Lowest level of a nonomino with repulsive, hard and free walls

A · · · ·
B C D E F
G H I · ·

In the union of these 9 unit squares, a particle has the energy ∫|∇ψ|² + ∮αψ², so that ∂ψ/∂n + αψ = 0 on the boundary. Here α = 0 (free, or Neumann) along the left of ABG and the right of I; α = ∞ (hard, ψ = 0) along the bottom of GHI, the top of CDEF and the bottom of EF; and α = 1 on every other wall. Bound the lowest eigenvalue λ, in the continuum. How does λ respond to a change of one wall?

Bounds are rounded outwards (lower ones down, upper ones up). Gaps come from the printed bounds.

Along a straight run of squares, the energy per unit probability is at least the lowest level of an interval with the same length and end coefficients.

direction | runs | length | α at the ends | level ≥
along x | A | 1 | 0, 1 | 0.740
along x | BCDEF | 5 | 0, 1 | 0.069
along x | GHI | 3 | 0, 0 | 0
along y | ABG | 3 | 1, ∞ | 0.670
along y | CH, DI | 2 | ∞, ∞ | 2.467
along y | E, F | 1 | ∞, ∞ | 9.869

No square's two runs are cheaper than G's, so slicing gives λ ≥ 0.67.

From above, try a piecewise bilinear ψ with these corner values:

 8  7  ·  ·  ·  ·
17  0  0  0  0  0
14 11  4  0  0  0
 0  0  0  0  ·  ·

Summed over A to I, ∫|∇ψ|² = (748 + 892 + 460 + 64 + 0 + 0 + 960 + 460 + 64)/6 = 608 and ∫ψ² = (2614 + 4366 + 724 + 64 + 0 + 0 + 1884 + 724 + 64)/36 = 290. The integral of ψ² is 218/3 where α = 1. So λ ≤ 1021/435 ≤ 2.348.

Hersch's method gives each shared edge its own number p, and adds p∫ψ² over that edge to the energy on one side and −p∫ψ² on the other, which changes nothing in total. Each square then separates into intervals with these Robin coefficients at their ends (α at walls), and λ is at least the lowest square's level. The table gives each interval's two coefficients and its ground state, with rounded constants and coordinates measured within the square, and adds up the exact levels, each rounded down.

square | x ends: ground state | y ends: ground state | level ≥
A | (0, 1): cos(0.860x) | (0, 1): cos(0.860y) | 0.740 + 0.740 = 1.480
B | (0, 1.3): cos(0.943x) | (0.6, 0): cos(0.705(1−y)) | 0.889 + 0.497 = 1.386
C | (−1.3, 0.9): cosh(1.34(1−x) + 0.82) | (0.4, ∞): sin(1.79(1−y)) | −1.784 + 3.206 = 1.422
D | (−0.9, 2.9): sinh(0.608(1−x) + 0.21) | (−0.3, ∞): sin(1.35(1−y)) | −0.370 + 1.829 = 1.459
E | (−2.9, 2.9): exp(−2.9x) | (∞, ∞): sin(πy) | −8.410 + 9.869 = 1.459
F | (−2.9, 1): cosh(2.91(1−x) + 0.36) | (∞, ∞): sin(πy) | −8.460 + 9.869 = 1.409
G | (0, 0.5): cos(0.653x) | (∞, −0.6): sin(1.05y) | 0.426 + 1.108 = 1.534
H | (−0.5, 1): 1 + 1.00(1−x) | (∞, −0.4): sin(1.26y) | 1.598
I | (−1, 0): cosh(1.20(1−x)) | (∞, 0.3): sin(1.74y) | −1.440 + 3.032 = 1.592

Hence λ ≥ 1.386, set by B. Subdividing tightens this. Each row below uses the optimal p on its grid for the lower bound, and Rayleigh–Ritz with piecewise biquadratic functions for the upper one. Graded parts grow as 1:3:5:… from both ends.

parts per side | numbers p | functions | lower | upper | gap/upper | time
1 | 10 | 32 | 1.451 | 1.806 | 20% | 8 ms
2 equal | 56 | 138 | 1.506 | 1.745 | 14% | 20 ms
4 graded | 256 | 566 | 1.576 | 1.688 | 6.6% | 40 ms
8 graded | 1088 | 2286 | 1.617 | 1.667 | 3.0% | 0.1 s
16 graded | 4480 | 9182 | 1.638 | 1.659 | 1.3% | 0.6 s

With a single wall changed, the same two methods give these enclosures of λ, for seven of the eight walls.

wall | α | lower | upper
right of I | 0 → ∞ | 1.637 | 1.667
left of ABG | 0 → ∞ | 3.158 | 3.188
top of A | 1 → 0 | 1.244 | 1.273
bottom of EF | ∞ → 0 | 1.624 | 1.653
right of A | 1 → 0 | 1.388 | 1.431
top of CDEF | ∞ → 0 | 0.9642 | 0.9691
right of F | 1 → 0 | 1.631 | 1.662